Smearing bounds for a quantum plasma of two species

Point charges Z fill space on a rigid background of charge density −3/(4πr_s³), with Coulomb forces, in Hartree units. We bound the ground-state energy per particle, ε, at r_s = 0.05, 0.2, 0.8 and 15.

Species | Fixed share | Z | Mass | Statistics
A | 0.4 | 1 | 1 | Bose
B | 0.6 | 5 | 5 | Bose

Bounds are rounded outwards (lower ones down, upper ones up), and each species' trial energy is rounded up. Gaps come from the printed numbers.

Following Lieb and Narnhofer, smear each charge over a radius R, with a share Q(y) of it within yR. By Newton's theorem that lowers the repulsion, and with the self-energies Z²α/R added the electrostatic energy is positive. Here α = (1 + ∫₀¹Q²/y² dy)/2. The background costs ZβR²/(2r_s³) more, with β = ∫₀¹y² dQ. The best R = r_s∛(Zα/β) bounds the potential energy by −cZ^(5/3)/r_s, where c = (3/2)∛(α²β).

(a) The density ∝ y²(1 + 4y)(1 − y⁵) has Q = (66/133)y⁵ + (220/133)y⁶ − (33/133)y¹⁰ − (120/133)y¹¹, so Q²/y² = (4356/17689)y⁸ + (29040/17689)y⁹ + (48400/17689)y¹⁰ − (4356/17689)y¹³ − (30360/17689)y¹⁴ − (52800/17689)y¹⁵ + (1089/17689)y¹⁸ + (7920/17689)y¹⁹ + (14400/17689)y²⁰. Then 2α = 1 + 484/17689 + 2904/17689 + 4400/17689 − 2178/123823 − 2024/17689 − 3300/17689 + 1089/336091 + 396/17689 + 4800/123823 = 2790458/2352637, and β = 330/931 + 165/133 − 55/266 − 1320/1729 = 15125/24206. So ∛(α/β) = 0.9827 and c ≤ 0.9052.

(b) The density ∝ (1 + 4y³)/y² has Q = (1/2)y + (1/2)y⁴, so Q²/y² = 1/4 + (1/2)y³ + (1/4)y⁶. Then 2α = 1 + 1/4 + 1/8 + 1/28 = 79/56, and β = 1/6 + 1/3 = 1/2. So ∛(α/β) = 1.122 and c ≤ 0.9434.

(c) The density ∝ y(1 + y)(1 − y²) has Q = (105/59)y⁴ + (84/59)y⁵ − (70/59)y⁶ − (60/59)y⁷, so Q²/y² = (11025/3481)y⁶ + (17640/3481)y⁷ − (7644/3481)y⁸ − (24360/3481)y⁹ − (5180/3481)y¹⁰ + (8400/3481)y¹¹ + (3600/3481)y¹². Then 2α = 1 + 1575/3481 + 2205/3481 − 2548/10443 − 2436/3481 − 5180/38291 + 700/3481 + 3600/45253 = 1922641/1493349, and β = 70/59 + 60/59 − 105/118 − 140/177 = 185/354. So ∛(α/β) = 1.072 and c ≤ 0.9008.

The uniform ball has α = β = 3/5 and c = 9/10, the best of these. Here ⟨Z^(5/3)⟩ = 0.4 + 0.6 × 14.6201 = 9.17206, which one radius for all would raise to ∛(⟨Z²⟩²⟨Z⟩) = ∛(15.4² × 3.4) = 9.30765. The kinetic energy is dropped. From above, bosons take a Bogoliubov state or a bcc crystal of Gaussians. The species are either mixed but independent, or apart in neutral domains, and the table has each one's energy per particle.

r_s | 0.05 | 0.2 | 0.8 | 15
ε ≥, uniform balls of one radius | −167.6 | −41.89 | −10.48 | −0.5585
ε ≥, (a) | −166.1 | −41.52 | −10.38 | −0.5536
ε ≥, (b) | −173.1 | −43.27 | −10.82 | −0.5769
ε ≥, (c) | −165.3 | −41.32 | −10.33 | −0.5509
ε ≥, uniform balls with R ∝ ∛Z | −165.1 | −41.28 | −10.32 | −0.5504
A mixed | −2.0 (Bogoliubov) | −0.63 (Bogoliubov) | −0.18 (Bogoliubov) | −0.0204 (crystal)
B mixed | −126.2 (crystal) | −47.06 (crystal) | −13.73 (crystal) | −0.8124 (crystal)
ε ≤, mixed | −76.5 | −28.48 | −8.31 | −0.4956
A apart | −3.5 (Bogoliubov) | −1.16 (Bogoliubov) | −0.35 (Bogoliubov) | −0.0339 (crystal)
B apart | −129.0 (crystal) | −48.72 (crystal) | −14.27 (crystal) | −0.8466 (crystal)
ε ≤, apart | −78.8 | −29.69 | −8.70 | −0.5215
best gap/(0.9⟨Z^(5/3)⟩/r_s) | 52% | 28% | 16% | 5.3%